The ground-state spin of spins 1/2 on an elongated hexagonal pyramid

All 13 sites have spin s = 1/2. H = Σ J Sᵢ·Sⱼ over 24 bonds:
J = 2 on the path 1–2–…–6, the path 7–8–…–12, 1–6, 1–7, 2–8, 3–9, 4–10, 5–11, 6–12, 7–12
J = 1 on 1–13, 2–13, 3–13, 4–13, 5–13, 6–13
Without diagonalizing, which total spin from 1/2 to 13/2 has the least energy E(S)? M is the total Sᶻ.

Bounds are rounded outwards (lower ones down, upper ones up). Differences and the percentage come from the printed bounds.

Lieb–Mattis fails on the loop 1–2–13–1, with its 3 antiferromagnetic bonds. A best collinear state turns 2, 4, 6, 7, 9, 11 down and frustrates 1–13, 3–13, 5–13, for an energy −10.5 + 2×0.75 = −9 and |M| = 1/2.

S(A) sums the spins on the sites A, and a ⊗ b → c gives the sizes of two spins and of their sum. In a coupled state Sᵢ acts as gᵢS(A) (projection theorem), with g = 1 at first. Joining A to B adds the energy K times the product S(A)·S(B), where K = Σ J gᵢgⱼ over the bonds between them:
  Align S(2,6,7) to 3/2: g = 1/3.
  Align S(5,10,12) to 3/2: g = 1/3.
  S(5,10,12) with S₁₁, 3/2 ⊗ 1/2 → 1: product (2 − 3.75 − 0.75)/2 = −1.25, K = 3×2×(1/3) = 2, energy −2.5; g scales by (3.75 − 1.25)/2 = 5/4 and −1/4.
  S₃ with S(5,10,11,12), 1/2 ⊗ 1 → 3/2: product (3.75 − 0.75 − 2)/2 = 0.5, K = 0, energy 0; g scales by (0.75 + 0.5)/3.75 = 1/3 and 2/3.
  S(3,5,10,11,12) with S₄, 3/2 ⊗ 1/2 → 1: product (2 − 3.75 − 0.75)/2 = −1.25, K = 2×(1/3) + 2×2×(5/18) = 16/9, energy −20/9; g scales by (3.75 − 1.25)/2 = 5/4 and −1/4.
  S₁ with S(2,6,7), 1/2 ⊗ 3/2 → 1: product (2 − 0.75 − 3.75)/2 = −1.25, K = 3×2×(1/3) = 2, energy −2.5; g scales by (0.75 − 1.25)/2 = −1/4 and 5/4.
  S(1,2,6,7) with S₉, 1 ⊗ 1/2 → 3/2: product (3.75 − 2 − 0.75)/2 = 0.5, K = 0, energy 0; g scales by (2 + 0.5)/3.75 = 2/3 and 1/3.
  S(3,4,5,10,11,12) with S₈, 1 ⊗ 1/2 → 3/2: product (3.75 − 2 − 0.75)/2 = 0.5, K = 0, energy 0; g scales by (2 + 0.5)/3.75 = 2/3 and 1/3.
  S(1,2,6,7,9) with S(3,4,5,8,10,11,12), 3/2 ⊗ 3/2 → 0: product (0 − 3.75 − 3.75)/2 = −3.75, K = 2×(5/18)×(5/18) + 3×2×(5/18)×(1/3) + 3×2×(25/108)×(5/18) + 2×(1/3)×(1/3) + 2×(25/108)×(1/3) = 53/36, energy −265/48.
So min E ≤ −2×2.5 − 20/9 − 265/48 = −1835/144, with S = 1/2 carried by S₁₃. A matrix-product state certifies E(1/2) ≤ −14.105. Any sector with a lower bound above that is out.

Split H − 4M into solvable pieces and their symmetry images, whose minima add up to a lower bound. M′ is a piece's own M:
  (1/3) S₁·S₂ − (1/3)M′ is least at 1/2 ⊗ 1/2 → 0: (1/3)×(−3/4) − (1/3)×0 = −1/4; likewise S₁·S₆, S₂·S₃, S₃·S₄, S₄·S₅ and S₅·S₆
  S₇·S₈ − M′ is least at 1/2 ⊗ 1/2 → 0: −3/4 − 1×0 = −3/4; likewise S₇·S₁₂, S₈·S₉, S₉·S₁₀, S₁₀·S₁₁ and S₁₁·S₁₂
  (1/12) S₁·S(2,6) is least at 1/2 ⊗ 1 → 1/2: (1/12)×(−1) = −1/12; likewise S₂·S(1,3), S₃·S(2,4), S₄·S(3,5), S₅·S(4,6) and S₆·S(1,5)
  (1/4) S(1,2,13)² − (2/3)M′ is least at spin 1/2: (1/4)×(3/4) − (2/3)×(1/2) = −7/48; likewise S(1,6,13)², S(2,3,13)², S(3,4,13)², S(4,5,13)² and S(5,6,13)²
  S(1,8)·S(2,7) − M′ is least at 1 ⊗ 1 → 0: −2 − 1×0 = −2 [6 images]
Bonds in several pieces get their full J: 1 + 1/2 + 1/3 + 2×1/12 = 2 on 1–2; 2×1 = 2 on 1–7, 7–8; 2×1/2 = 1 on 1–13 (and bonds equivalent by symmetry). The pieces' fields total 2×1 + 2×2/3 + 2×1/3 = 4 on 1…6; 4×1 = 4 on 7…12; 6×2/3 = 4 on 13. Subtract the squares' s(s+1) terms, 27/8. The sum is −6×1/4 − 6×3/4 − 6×1/12 − 6×7/48 − 6×2 − 27/8 = −91/4, so at M = S, E(S) ≥ −91/4 + 4S. That reaches −14.105 at S ≈ 2.16, and excludes S ≥ 5/2.

A moment bound minimizes ⟨H⟩ requiring only ⟨O†O⟩ ≥ 0 for spin polynomials O of a given degree (at degree 3, scalars and vectors on connected sites), and that S² acts as S(S+1) in the moments used. Optimality adds two facts about a sector's lowest state: ⟨[H, Sᵢ·Sⱼ×Sₖ]⟩ = 0, and ⟨[O, [H, O]]⟩ ≥ 0 for O = Σ c Sᵢ·Sⱼ. Certified bounds on E(S) (costs are for S = 1/2), with a dash where one wasn't run:
S | multiplets | degree 1 (12 moments, <0.1 s) ≥ | degree 2 (224, 0.2 s) ≥ | + optimality (224, 0.3 s) ≥ | + degree 3 (1033, 2 s) ≥ | trial ≤
1/2 | 429 | −27.141 | −14.293 | −14.209 | −14.128 | −14.105
3/2 | 572 | −26.104 | −12.959 | −12.839 | −12.711 | −12.579
5/2 | 429 | −24.044 | −10.412 | – | – | –
The spins not listed are already excluded.

Degree 1 removes none; degree 2 removes S = 3/2. E(1/2) is enclosed to 0.023 (0.16% of 14.105). So the ground state has S = 1/2, as the collinear state suggests. The lowest level of another spin lies between −12.711 + 14.105 = 1.394 and −12.579 + 14.128 = 1.549 higher. In H − hM, no higher spin crosses before h = 1.394.

Uncertified, symmetrized ⟨Sᵢ·Sⱼ⟩ at S = 1/2 in the last relaxation (trial state in brackets), for one bond of each symmetry class: −0.36 (−0.36) on 1–2, −0.44 (−0.44) on 1–7, −0.03 (−0.03) on 1–13, −0.36 (−0.36) on 7–8.